Band bottom of an orthorhombic array of antidots with space group Pnma

A particle in the infinite continuum has H = −∇²/(4π²) + V. The cell is spanned by perpendicular vectors of lengths 1, 0.8 and 1.25. With centres in fractional coordinates, V = 5 in balls of radius 0.19 centred at (1/8, 1/4, 0.2), (3/8, 3/4, 0.7), (5/8, 1/4, 0.3) and (7/8, 3/4, 0.8); and V = 0 elsewhere. Bound its least energy E₀.

Bounds are rounded outwards (lower ones down, upper ones up), and each term in a sum's upper bound is rounded up. Percentage widths come from the printed numbers.

The balls fill f = 4×(4π/3)×0.19³ ≈ 0.114924 of the cell. So ⟨V⟩ ≈ 0.5746, its variance is σ² ≈ 2.5429, and 0 ≤ E₀ ≤ 0.575. Wave vectors are listed in the reciprocal basis, so exp(2πi G·r) is periodic for integers G = (h, j, l), and |G|² = h² + 1.5625j² + 0.64l². The ground state is periodic, and every wave but the constant has kinetic energy t = |G|² ≥ 0.64. Temple's bound is ⟨V⟩ − σ²/(0.64 − ⟨V⟩) ≥ −38.4, no better than min V. Capping all those t at 0.64 lowers H to 0.64 + V minus 0.64 times the projector on the constant. So E is a lower bound if 0.64 + V − E is positive, with harmonic mean at least 0.64. At E = 0.065 that mean is 1/(0.114924/5.575 + 0.885076/0.575) ≈ 0.6411.

The Fourier coefficients are V(G) = V f F S, where F = 3(sin x − x cos x)/x³ at x = 2π|G| × radius, and S is the mean of exp(−2πi G·r) over the centres. Let w sum |V(G)|² over a set of equivalent G, so that by Parseval the w total σ². Among the first shells, it vanishes for (0, 0, 1), (1, 0, 0), (0, 1, 0) and (1, 1, 0). Off the constant, H ≥ t, so by the Schur complement any E below 0.64 with Σ w/(t − E) ≤ ⟨V⟩ − E is a lower bound. Try E = −0.221, with F and w calculated from unrounded values:

G | count | t | x | F | S | w | w/(t + 0.221) ≤
(1, 0, 1) | 4 | 1.64 | 1.53 | 0.785 | 0.219 | 0.03886 | 0.0209
(0, 1, 1) | 4 | 2.2025 | 1.77 | 0.719 | −0.951 | 0.61813 | 0.2551
(0, 0, 2) | 2 | 2.56 | 1.91 | 0.680 | −0.809 | 0.19963 | 0.0718
(1, 1, 1) | 8 | 3.2025 | 2.14 | 0.612 | −0.219 | 0.04724 | 0.0138

The remaining 1.63904, or 64% of σ², has t ≥ 3.56 and adds at most 0.4335. The total, 0.7951, is under ⟨V⟩ − E ≥ 0.7956, so E₀ ≥ −0.221, which is worse than 0.065, and even than min V.

Now keep all waves below t = Λ, and write [g] for a function's matrix in them. Schur's bound subtracts ([V²] − [V]²)/(Λ − E) from [V]. Capping the kinetic energy at Λ replaces [V] by [1/(Λ + V − E)]⁻¹ − Λ + E, since a positive g is at least [1/g]⁻¹. Either way, E is a lower bound if t plus that matrix has no eigenvalue below E.

waves | Λ | Ritz (upper) | Schur | capped | width/(⟨V⟩ − E₀) | time
1 | 0.640 | 0.58 | −0.99 | 0.06 | 175% | 4 ms
15 | 2.56 | 0.36 | −0.14 | 0.19 | 57% | 5 ms
51 | 5.56 | 0.298 | 0.216 | 0.245 | 18% | 10 ms
143 | 10.9 | 0.283 | 0.254 | 0.261 | 7.4% | 42 ms
413 | 21.0 | 0.2795 | 0.2689 | 0.2701 | 3.2% | 0.3 s
987 | 38.6 | 0.2773 | 0.2731 | 0.2735 | 1.3% | 2.1 s

So 0.2735 ≤ E₀ ≤ 0.2773. The table's percentages take ⟨V⟩ − E₀ as 0.2973. From 143 waves on, the width falls about as Λ^−1.4. The Ritz state has kinetic energy 0.14, and 2.7% of its weight in the balls, which fill 11%.

Second-order perturbation theory has Σw/t ≈ 0.02370 + 0.28065 + 0.07798 + 0.01475, plus at most 0.4605. Its energy, in [−0.283, 0.178], is provably too low.

At other strengths:

V scaled by | ⟨V⟩ | capped, one wave | E₀ from 413 waves
−1 | −0.575 | −4.443 | [−1.877, −1.813]
0.25 | 0.144 | 0.049 | [0.1128, 0.1140]
1 | 0.575 | 0.065 | [0.2701, 0.2795]
4 | 2.298 | 0.071 | [0.416, 0.456]